Which of these steps are valid? Checking proposed lower bounds for the ⁴P energy of Mn²⁰⁺

In Mn²⁰⁺, N = 5 electrons move around a fixed nucleus of charge Z = 25. In atomic units their nonrelativistic Hamiltonian is H = Σ h_i + Σ 1/r_ij, with h = −½∇² − Z/r and the second sum over the 10 pairs. We bound E, the lowest energy with total spin S = 3/2, orbital angular momentum L = 1 and even parity, in the continuum and not just in a basis set. H conserves those and the z components of S and L, so we fix them all. States and levels of H always mean those of this sector. Working is shown rounded, but the final bounds have been verified in interval arithmetic from the exact integrals. Bounds on E are rounded outwards, and other bounds may be too. Some working uses unrounded values, so its last digits may not match, and a number printed as zero may only be small.

Shells and pairs
The levels of h are −Z²/2n², which is −312.5 for the K shell (1s) and −78.125 for the L shell (2s and 2p). Call everything orthogonal to them external, or X. There h ≥ −Z²/18 = −34.7. The lowest occupation of the shells is K²L³, with a one-electron energy of −(11/8)Z² = −859.375. Its only ⁴P term comes from the configuration 1s² 2s 2p². Call it Φ. Here are the hydrogenic pair states, with the mean number of pairs that Φ has in each.
pair | number | ⟨r₁₂⟩ | ⟨1/r₁₂⟩
1s² ¹S | 1 | 0.08750 | 15.62
1s2s ¹S | 1/2 | 0.2468 | 5.796
1s2s ³S | 3/2 | 0.2505 | 4.698
1s2p ¹P° | 1 | 0.2043 | 6.497
1s2p ³P° | 3 | 0.2153 | 5.643
2s² ¹S | 0 | 0.3386 | 3.760
2s2p ¹P° | 0 | 0.2691 | 4.785
2s2p ³P° | 2 | 0.3563 | 3.320
2p² ¹S | 0 | 0.2733 | 5.420
2p² ³P | 1 | 0.2888 | 4.102
2p² ¹D | 0 | 0.2826 | 4.629
The pairs 2s² ¹S and 2p² ¹S have the same symmetry. The element between them is 0.07551 for r₁₂.

The upper bound
Summed over the pairs, the repulsion is 15.62 + (1/2)·5.796 + (3/2)·4.698 + 6.497 + 3·5.643 + 2·3.320 + 4.102 = 59.7, so the hydrogenic state has the energy −799.6. With Z − q in place of Z in its orbitals, it has −(11/8)(Z² − q²) + 2.390(Z − q). That is least at q = 0.869, and gives E ≤ −800.6. Hydrogenic orbitals with the separate charges 24.7 for 1s, 23.7 for 2s and 22.7 for 2p, made orthogonal in order of n, give E ≤ −801.4.

A valid lower bound to start from
Bazley's inequality says that 1/r₁₂ ≥ Π(Π r₁₂ Π)⁻¹Π for any projector Π on pair states. For each pair we may choose Π according to where the other electrons are, since that commutes with everything that acts on the pair. Take Π to project on the KK, KL or LL pair states, whichever makes the number of K electrons 2. The resulting Hamiltonian conserves the occupation of the shells. With two K electrons, each pair within the K and L shells keeps a repulsion of 1/⟨r₁₂⟩. The exception is 2s² ¹S with 2p² ¹S, whose 2 × 2 matrix has to be inverted. That gives them 3.147 and 3.899, with −0.8696 between them. All other pairs keep nothing.

Φ keeps a repulsion of 11.43 + (1/2)·4.052 + (3/2)·3.993 + 4.894 + 3·4.646 + 2·2.807 + 3.463 = 47.4, which gives an energy of −812.0. Each other occupation that occurs in the sector has a floor under its energy.
occupation | one-electron energy ≥ | lowest term | repulsion kept | floor
K²L²X | −816.0 | 1s² 2s 2p ³P° | 31.7 | −784.3
K²LX² | −772.6 | 1s² 2s ²S | 19.4 | −753.1
Of the remaining occupations that symmetry doesn't rule out, K²X³ has the lowest floor, −717.7.
So −812.1 ≤ E ≤ −801.4. Here, as exercises, are some proposals for other steps that a proof might take. We set them knowing the answers, and any of them may be wrong on purpose. An operator inequality has to hold in every state, so one test function can refute it, but only an argument can confirm it.

Proposal 1
Use Temple's inequality, E ≥ μ − σ²/(β − μ), where μ and σ² are the mean and variance of H in Φ. For the second level β, take the one-electron energy of K²L²X.
Check: Here μ = −799.6 and σ² = 352. With β = −816.0, the formula gives −778.1. The inequality needs β to be above μ, and no higher than the true second level. The second condition holds, since the repulsion is positive. But the first fails, and the result is above our upper bound, so the step is false. A better β is available. What we have proved is that H is at least −784.4 on the sector's states orthogonal to Φ, so by the min-max principle its second level is at least that. With that β, Temple's inequality gives E ≥ −822.7.

Proposal 2
Use a mean field. Let σ be 1/2 of the spherically averaged density of Φ, and U its potential. Since Coulomb energies are positive, Σ 1/r_ij ≥ Σ U(r_i) − ½∫σU.
Check: The whole density has the classical energy J = 85.1. So in Φ the right side has the mean (2·1/2 − 1/4)J = 63.8, and the left side 59.7. So the step is false. The positive quantity includes each electron's energy with itself, which is infinite for a point. Onsager's repair spreads each electron over a sphere of radius a, averages U over it, and subtracts N/2a.

Proposal 3
Give both ψ = 2p² ³P and the excited pair ψ′ = 2p3p ³P some repulsion, with 1/r₁₂ ≥ 3.13|ψ⟩⟨ψ| + 1.3|ψ′⟩⟨ψ′|.
Check: The mean distances are 0.2888 and 0.5387, whose inverses are 3.46 and 1.86, so each term would be valid alone. But the two states have the same symmetry, and r₁₂ has an element of size 0.0776 between them. The sum is valid exactly if the 2 × 2 matrix of r₁₂ is at most diag(1/3.13, 1/1.3). The diagonal margins are 0.0307 and 0.231, and their geometric mean, 0.0842, has to be at least that element. So the step is valid. The second coefficient could go up to 1.36.

Proposal 4
For the pair state ψ = 1s2p ³P°, use 1/r₁₂ ≥ w|ψ⟩⟨ψ| with w = (3/4)⟨1/r₁₂⟩.
Check: Here w = (3/4)·5.643 = 4.23. The sharpest test is the function f = r₁₂ψ, for which the left side is ⟨f|1/r₁₂|f⟩ = ⟨r₁₂⟩ = 0.215 and the right side is w⟨r₁₂⟩² = 0.196. So the step is valid, and follows from Bazley's inequality, which keeps 1/0.2153 = 4.65.

Proposal 5
Pay for the singularity with Hardy's inequality. For singlet pairs such as 1s2s ¹S, use −½∇₁² − ½∇₂² ≥ 1/r₁₂².
Check: The pair's kinetic energy is that of its centre of mass, which can be as small as we like, plus −∇² in the relative position. A singlet's relative motion has even angular momentum, at least l = 0. Writing its radial function as y(log r)/√r turns ⟨−∇² − c/r²⟩ into ∫[y′² + ((l + ½)² − c)y²], and y can vary as slowly as we like. So the limit is c = 0.25, and the step is false. That pair state alone wouldn't have told us, as its two sides are 390.625 and 85.6.

Proposal 6
Keep part of the repulsion in all the other pair states too. With ψ = 1s² ¹S, V = 1/r₁₂ and Q = 1 − |ψ⟩⟨ψ|, use V ≥ 10.8|ψ⟩⟨ψ| + 0.2QVQ.
Check: Bazley's loss Δ = 15.62 − 1/0.08750 = 4.20 is a Schur complement: it is what the coupling QVψ costs when all of QVQ is there to resist it. With only 0.8 of QVQ left, the cost is Δ/0.8 = 5.25, and it is reached by f = [1 + c(r₁₂ − ⟨r₁₂⟩)]ψ with c = 1/(0.8⟨r₁₂⟩) = 14.3. So ψ can keep up to 10.38, and the step is false.